A parabolic quantum dot with Rashba coupling and an exchange field

An electron in the continuum plane has H = ½π² + ½r² + ½(σ_xπ_y − σ_yπ_x) + ½σ_z, with π = p, Pauli matrices σ and ħ = m = e = 1. Enclose E, the second level with J = L_z + σ_z/2 = 1/2.

Bounds, including intermediate ones, are rounded outwards (lower ones down, upper ones up). Relative gaps come from the printed numbers.

With n₊ and n₋ circular quanta, L_z = n₊ − n₋ and the energy is 1 + n₊ + n₋ + ½σ_z. The coupling raises n₊ while turning ↑ to ↓, with the squared element 0.25(n₊ + 1), and raises n₋ while turning ↓ to ↑, with 0.25(n₋ + 1). The sector is a chain with energies aᵢ and bonds bᵢ from i to i + 1:
i | n₊, n₋, spin | aᵢ | bᵢ²
0 | 0, 0, ↑ | 1.5 | 0.25
1 | 1, 0, ↓ | 1.5 | 0.25
2 | 1, 1, ↑ | 3.5 | 0.5
3 | 2, 1, ↓ | 3.5 | 0.5
4 | 2, 2, ↑ | 5.5 | 0.75
5 | 3, 2, ↓ | 5.5 | 0.75
6 | 3, 3, ↑ | 7.5 | 1
7 | 4, 3, ↓ | 7.5 | 1

Cutting the chain gives upper bounds. For lower bounds, Cauchy–Schwarz trades each bond b of the tail for shifts −w and −b²/w of its two sites. If the tail then stays above ε, there are at most as many levels below ε as negative pivots dᵢ = aᵢ − ε − bᵢ²/dᵢ₊₁.

Keep 3 sites, with w alternating between 0.35 and 0.16 from b₂ on. Site 3 becomes 3.5 − 0.16 − 0.5/0.35 ≥ 1.911, and site 4 becomes 5.5 − 0.35 − 0.5/0.16 ≥ 2.025. Every two sites these rise by 1.3 and 0.44. At ε = 1.909:
  d₂ = 1.591 − 0.35 ≈ 1.241
  d₁ = −0.409 − 0.25/1.241 ≈ −0.61045
  d₀ = −0.409 + 0.25/0.61045 ≈ 0.00053
With one negative pivot, E ≥ 1.909. The plain cut at ε = 1.927 has
  d₂ = 1.573
  d₁ = −0.427 − 0.25/1.573 ≈ −0.58593
  d₀ = −0.427 + 0.25/0.58593 ≈ −0.00033
With two negative pivots, E ≤ 1.927.

Keep 6 sites, with w alternating between 0.14 and 0.19 from b₅ on. Site 6 becomes 7.5 − 0.19 − 0.75/0.14 ≥ 1.9528571, and site 7 becomes 7.5 − 0.14 − 1/0.19 ≥ 2.0968421. Every two sites these rise by 0.21 and 0.68. At ε = 1.9095028:
  d₅ = 3.5904972 − 0.14 ≈ 3.450497
  d₄ = 3.5904972 − 0.75/3.450497 ≈ 3.3731372
  d₃ = 1.5904972 − 0.5/3.3731372 ≈ 1.44226724
  d₂ = 1.5904972 − 0.5/1.44226724 ≈ 1.24382081
  d₁ = −0.4095028 − 0.25/1.24382081 ≈ −0.610496382
  d₀ = −0.4095028 + 0.25/0.610496382 ≈ 0.000000036
With one negative pivot, E ≥ 1.9095028. The plain cut at ε = 1.9095082 has
  d₅ = 3.5904918
  d₄ = 3.5904918 − 0.75/3.5904918 ≈ 3.38160677
  d₃ = 1.5904918 − 0.5/3.38160677 ≈ 1.442633094
  d₂ = 1.5904918 − 0.5/1.442633094 ≈ 1.243903328
  d₁ = −0.4095082 − 0.25/1.243903328 ≈ −0.610488449
  d₀ = −0.4095082 + 0.25/0.610488449 ≈ −0.000000042
With two negative pivots, E ≤ 1.9095082.

In exact arithmetic, with gaps relative to the oscillator energy 1:
sites | first w | lower | upper | relative gap | seconds
2 | 0.21 | 1.905 | 2.001 | 0.096 | 0.04
3 | 0.35 | 1.909 | 1.927 | 0.018 | 0.04
4 | 0.15 | 1.9094 | 1.9115 | 0.0021 | 0.04
5 | 0.22 | 1.90950 | 1.90964 | 1.4e-4 | 0.04
6 | 0.14 | 1.9095028 | 1.9095082 | 5.4e-6 | 0.04
8 | 0.14 | 1.9095028716 | 1.9095028764 | 4.8e-9 | 0.04

The eigenstate's weights on sites 0 to 5 are about 0.5536, 0.3713, 0.0600, 0.0144, 6.3e-4 and 4.0e-5 (uncertified). They give ⟨σ_z⟩ ≈ 0.228.

The lowest level at six values of J:
J | without the coupling | lower | upper
3/2 | 2.5 | 1.74061 | 1.74062
1/2 | 1.5 | 0.94401 | 0.94402
−1/2 | 0.5 | 0.37499 | 0.37501
−3/2 | 1.5 | 1.26356 | 1.26357
−5/2 | 2.5 | 2.16200 | 2.16201
−7/2 | 3.5 | 3.06807 | 3.06808
Of these, J = −1/2 is the lowest. Any other J has n₊ ≥ 2 or n₋ ≥ 4, so its quanta carry at least 2. Completing squares with a share 0.35 of that energy absorbs the coupling, and leaves at least 1 + 0.65·2 + min(0.5 − 0.25/0.35, −0.5 − 0.25/0.35) ≥ 1.085, so J = −1/2 is the ground state.